Young-diagram inequalities for an SU(3) strip with three sites, two squares and one hexagon per cell

For each n ∈ ℤ, the sites aₙ, bₙ and cₙ have three states (colours), P swaps two sites, and

H = Σₙ [P(aₙ, bₙ) + P(aₙ, cₙ) + P(cₙ, aₙ₊₂) + P(aₙ, aₙ₊₁) + P(bₙ, bₙ₊₁)].

Bound the ground-state energy per cell, e, in exact rationals.

Bounds are rounded outwards (lower ones down, upper ones up), but values after ≈ are rounded to the nearest. The gap and percentages come from the printed bounds.

Averaged over n, let x = ⟨P(aₙ, bₙ)⟩, y = ⟨P(aₙ, cₙ) + P(cₙ, aₙ₊₂)⟩/2, z = ⟨P(aₙ, aₙ₊₁)⟩ and u = ⟨P(bₙ, bₙ₊₁)⟩, so that e = x + 2y + z + u. A block here is two groups of sites, with one coupling inside each and one between them. The sum P(A) of all swaps in a group equals Σ(column − row) over the boxes of its Young diagram, which has at most three rows and is written by row lengths. The swaps across are P(A; B) = P(A ∪ B) − P(A) − P(B), and α⊗β → γ gives the diagrams of A, B and A ∪ B. A block's lowest level, averaged over its images under the lattice's symmetries, is a linear inequality on the means, and a linear program combines these.

Single bonds give x ≥ −1, y ≥ −1, z ≥ −1 and u ≥ −1, so e ≥ −1 − 2 − 1 − 1 = −5. Such blocks of three gain nothing in x, y, z and u alone.

Blocks of four sites:
- P(c₁, b₃, c₃; a₃) is least for [21]⊗[1] → [211], at −2 − 0 = −2, so x + 2y ≥ −2 (the last optimum had −3).
- P(b₁, a₂, b₃; b₂) is least for [21]⊗[1] → [211], at −2 − 0 = −2, so x + 2u ≥ −2 (was −3).
- P(a₁, a₃; c₁, a₂) is least for [11]⊗[2] → [211], at −2 + 1 − 1 = −2, tied with [2]⊗[11] → [211] and [2]⊗[2] → [22], so y + z ≥ −1 (was −2).
Then e = (1/2)(x + 2y) + (1/2)(x + 2u) + (y + z) ≥ −1 − 1 − 1 = −3. An optimal point is x = −1/2, y = −3/4, z = −1/4, u = −3/4. Such blocks of five or six gain nothing in x, y, z and u alone.

Bring in the uncoupled p = ⟨P(aₙ, aₙ₊₂)⟩, which must cancel in the end:
- P(c₁, a₂, b₃, c₃, a₄; a₃) is least for [32]⊗[1] → [321], at 0 − 2 = −2, tied with [41]⊗[1] → [411], so x + 2y + 2z ≥ −2 (was −5/2).
- P(a₁, c₁, a₂, b₃, c₃; a₃) is least for [32]⊗[1] → [321], at 0 − 2 = −2, tied with [41]⊗[1] → [411], so x + 2y + z + p ≥ −2.
- 2P(a₁, a₃; c₁) − P(a₁, a₃) is least for [11]⊗[1] → [111], at 2(−3 + 1) − (−1) = −3, tied with [2]⊗[1] → [21], so 4y − p ≥ −3.
Then e = (3/10)(x + 2y + 2z) + (1/5)(x + 2y + z + p) + (1/2)(x + 2u) + (1/5)(y + z) + (1/5)(4y − p) ≥ −3/5 − 2/5 − 1 − 1/5 − 3/5 = −14/5 = −2.8. An optimal point is x = 0, y = −4/5, z = −1/5, u = −1, p = −1/5.

All two-group blocks of up to six among nine consecutive sites (ordered a₁, b₁, c₁, a₂, …), with 18 unknowns, stay at −14/5. The uncoupled p was picked with hindsight, by trying subsets of the means in this program's certificate.

From above, take products of antisymmetrized blocks. A swap is −1 inside one, and between blocks its mean is the chance of equal colours. Periods of 1, 2, 3 and 4 cells were searched.
- Single sites, repeated every two cells: give colour 1 to a₁, b₂, c₂ and colour 2 to b₁, c₁, a₂. Then x = 0, y = 0, z = 0 and u = 0, so e ≤ 0.
- Pairs, repeated every three cells: antisymmetrize c₁a₃ in colours {1, 2}, a₂c₂ in colours {1, 2} and b₂b₃ in colours {2, 3}; give colour 1 to b₁ and colour 3 to a₁, c₃. Then x = (0 + 2×1/4)/3 = 1/6, y = (4×0 − 2×1)/6 = −1/3, z = (2×0 + 1/2)/3 = 1/6 and u = (2×0 − 1)/3 = −1/3, so e ≤ −2/3 ≈ −0.6667.
- Up to three sites, repeated every cell: antisymmetrize a₁b₁c₁ in a singlet. Then x = −1, y = (−1 + 1/3)/2 = −1/3, z = 1/3 and u = 1/3, so e ≤ −1.

Numerically, weighted clusters of 9 sites certify e ≥ −2.549 (0.6 s for the best cluster tried), and a matrix-product state of bond dimension 32 certifies e ≤ −1.821 (6 s). The gap between the rational bounds −14/5 and −1 is 1.80, about 52% of the best upper bound's depth below the infinite-temperature energy of 5/3.

The matrix-product state has x = −0.195, y = −0.509, z = −0.070, u = −0.539 and p = 0.251 (uncertified).